Exactly solvable pieces for the spin-1 Heisenberg model on the bilayer triangular lattice, J = (1/2, 1)

Spins 1 sit on the infinite bilayer triangular lattice. Its 2D cell has two sites (A1, A2), and A1(1,0) is A1 shifted by (1,0) cells. Each cell's seven bonds form two symmetry classes:
class 1, J₁ = 1/2: A1–A1(1,0), A1–A1(0,1), A1–A1(1,−1), A2–A2(1,0), A2–A2(0,1), A2–A2(1,−1) (in a layer, making separate nets)
class 2, J₂ = 1: A1–A2 (rungs, making dimers)
H = Σ J Sᵢ·Sⱼ counts each bond once, with ħ = 1. Bound the ground-state energy per site, e.

Decimal bounds are rounded outwards (lower ones down, upper ones up). Gaps and percentages come from the printed numbers.

Let cₖ be the mean of ⟨S·S⟩ over class k. The classes have 3 and 1/2 bonds per site, so e = (3/2)c₁ + (1/2)c₂. An operator inequality on a small piece, averaged over its symmetry copies, constrains c₁ and c₂ in any state. Minimizing e under such constraints gives a lower bound. A piece's sites are numbered as listed, and a sum of spins shares its letter with its quantum number.

Single bonds allow −2 ≤ c₁, c₂ ≤ 1, so e ≥ −4, with the optimum c = (−2, −2).

Stars.
(a) On the four-arm star {A1, A2, A1(1,0), A1(−1,0), A1(0,1)}, K = S₂+S₃+S₄+S₅ and T = S₁+K give S₁·K = (1/2)T(T+1) − (1/2)K(K+1) − 1, with minimum −5 at (K, T) = (4, 3) (next −4 at (3, 2), then −3 at (2, 1)). Its bonds 1–3, 1–4, 1–5 (class 1) and 1–2 (class 2) give 3c₁ + c₂ ≥ −5, which the last optimum's −8 violates.
By (a), e = (1/2)(3c₁ + c₂) ≥ −5/2, now at c = (−1, −2).

Simplices.
(b) On the triangle {A1, A1(1,0), A1(0,1)}, T = S₁+S₂+S₃ gives S₁·S₂ + S₁·S₃ + S₂·S₃ = (1/2)T(T+1) − 3, with minimum −3 at T = 0 (next −2 at 1, then 0 at 2). Its three bonds of class 1 give 3c₁ ≥ −3, which the last optimum's −3 just meets.
They gain nothing, as c = (−1, −2) still satisfies the one inequality kept for these pieces.

Complete multipartite pieces.
(c) On the square {A1, A1(1,0), A1(0,1), A1(1,−1)} (opposite corners first), K = S₁+S₂, L = S₃+S₄ and T = K+L give K·L = (1/2)T(T+1) − (1/2)L(L+1) − (1/2)K(K+1), with minimum −6 at (K, L, T) = (2, 2, 0) (next −5 at (2, 2, 1)). Its four bonds of class 1 give 4c₁ ≥ −6, which the last optimum's −4 satisfies.
They gain nothing, as c = (−1, −2) still satisfies both inequalities kept for these pieces. The other is 2c₁ + 2c₂ ≥ −6, from equal weights on the square {A1, A2(1,0), A2, A1(1,0)} (opposite corners first).

Pieces with weighted inner bonds.
(d) On the tailed triangle {A1, A2, A1(1,0), A1(0,1)}, K = S₃+S₄, L = S₂+K and T = S₁+L give 2S₁·L + S₃·S₄ = T(T+1) − L(L+1) + (1/2)K(K+1) − 4, with minimum −7 at (K, L, T) = (1, 2, 1) and (2, 3, 2) (next −6 at (0, 1, 0)). Its bonds 1–3, 1–4, 3–4 (class 1) and 1–2 (class 2), counted with their weights, give 5c₁ + 2c₂ ≥ −7, which the last optimum's −9 violates.
(e) On the 8-site piece {A1, A2, A1(1,0), A1(0,1), A1(−1,0), A1(−1,1), A1(0,−1), A1(1,−1)}, K = S₃+S₄, L = S₅+S₆, M = S₇+S₈, N = S₂+K+L+M and T = S₁+N give 2S₁·N + S₇·S₈ + S₅·S₆ + S₃·S₄ = T(T+1) − N(N+1) + (1/2)M(M+1) + (1/2)L(L+1) + (1/2)K(K+1) − 8, with minimum −13 at (K, L, M, N, T) = (1, 1, 1, 4, 3), (1, 1, 2, 5, 4), (1, 2, 2, 6, 5) and (2, 2, 2, 7, 6) (next −12), up to swapping like groups of sites. Its bonds 1–3, 1–4, 1–5, 1–6, 1–7, 1–8, 3–4, 5–6, 7–8 (class 1) and 1–2 (class 2), counted with their weights, give 15c₁ + 2c₂ ≥ −13, which the last optimum's −19 violates.
By (d) and (e), e = (9/40)(5c₁ + 2c₂) + (1/40)(15c₁ + 2c₂) ≥ −63/40 − 13/40 = −19/10, now at c = (−3/5, −2).

Trial states give upper bounds.
Point the spins in a plane, with A1 at 0°, A2 at 180°, and turn them by 120° and 240° per cell along the two axes. Then c₁ = cos 120° and c₂ = cos 180°, so e ≤ −5/4 = −1.25.
Put A2 down and A1 up, reversing with each step along the second axis. Then 4 of 6 and 1 of 1 bonds are antiparallel, so c = (−1/3, −1) and e ≤ −1.
On each antiparallel bond, with i up and j down, now apply exp(−2iθ SˣᵢSʸⱼ), and write s = sin θ, u = cos θ. These gates commute, and a partner of spin S shortens a site's mean spin by u^(2S). Summing 2S over a site's partners gives m = 10. With g = uᵐ⁻¹, a gated bond's ⟨S·S⟩ is multiplied by gᵢgⱼ + s(gᵢ + gⱼ), and any other's by u^(2S) for each partner that its ends don't share:
  c₁ = (1/3)u¹² − (2/3)u¹⁸ − (4/3)su⁹
  c₂ = −u¹⁸ − 2su⁹
At s = 0.13, c ≈ (−0.43146, −1.09859) and e ≤ −1.1964.
Or isolate the bond {A1, A2}, repeated in every cell. Rotation-averaged ground states make all other bonds vanish. So e ≤ (−2)/2 = −1.

Each row keeps the pieces above it, except in the last column. Gaps run from the exact fractions above to the −5/4 of the coplanar state, relative to its magnitude.
pieces added | inequalities kept for these pieces (the strongest for each left side) | e ≥ | gap | e ≥ from these and single bonds
single bonds | 4 | −4.0000 | 220% | −4.0000
stars | 5 | −2.5000 | 100% | −2.5000
simplices | 1 | −2.5000 | 100% | −2.5000
complete multipartite pieces | 2 | −2.5000 | 100% | −3.0000
pieces with weighted inner bonds | 16 | −1.9000 | 52% | −1.9000
The last column also rests on:
  for simplices, e = (1/2)c₂ + (1/2)(3c₁) ≥ −1 − 3/2 = −5/2
  for complete multipartite pieces, e = (1/4)(4c₁) + (1/4)(2c₁ + 2c₂) ≥ −3/2 − 3/2 = −3
Of the inequalities kept in all rows together, 18 aren't printed above, as no bound in the table needs them.

So −1.9000 ≤ e ≤ −1.2500. The coplanar state, with c = (−1/2, −1), leaves slack 5/2 in (d) and 7/2 in (e). Multiplied by 9/40 and 1/40, that is 87% and 13% of the gap of 13/20. With e ≤ −5/4, single bonds and the lettered inequalities force −0.889 ≤ c₁ ≤ −0.166; c₂ ≤ 0.167.

Varying J₁ alone also uses:
  15c₁ ≥ −11, from weights 2 (1–2, 1–3, 1–4, 1–5, 1–6, 1–7) and 1 (2–3, 4–5, 6–7) on the three-triangle windmill {A1, A1(1,0), A1(0,1), A1(−1,0), A1(−1,1), A1(0,−1), A1(1,−1)}
The bound is then a broken line:
J₁ | optimal c | e ≥
0 to 5/4 | (−3/5, −2) | −1 − (9/5)J₁
5/4 to 2 | (−11/15, −1) | −1/2 − (11/5)J₁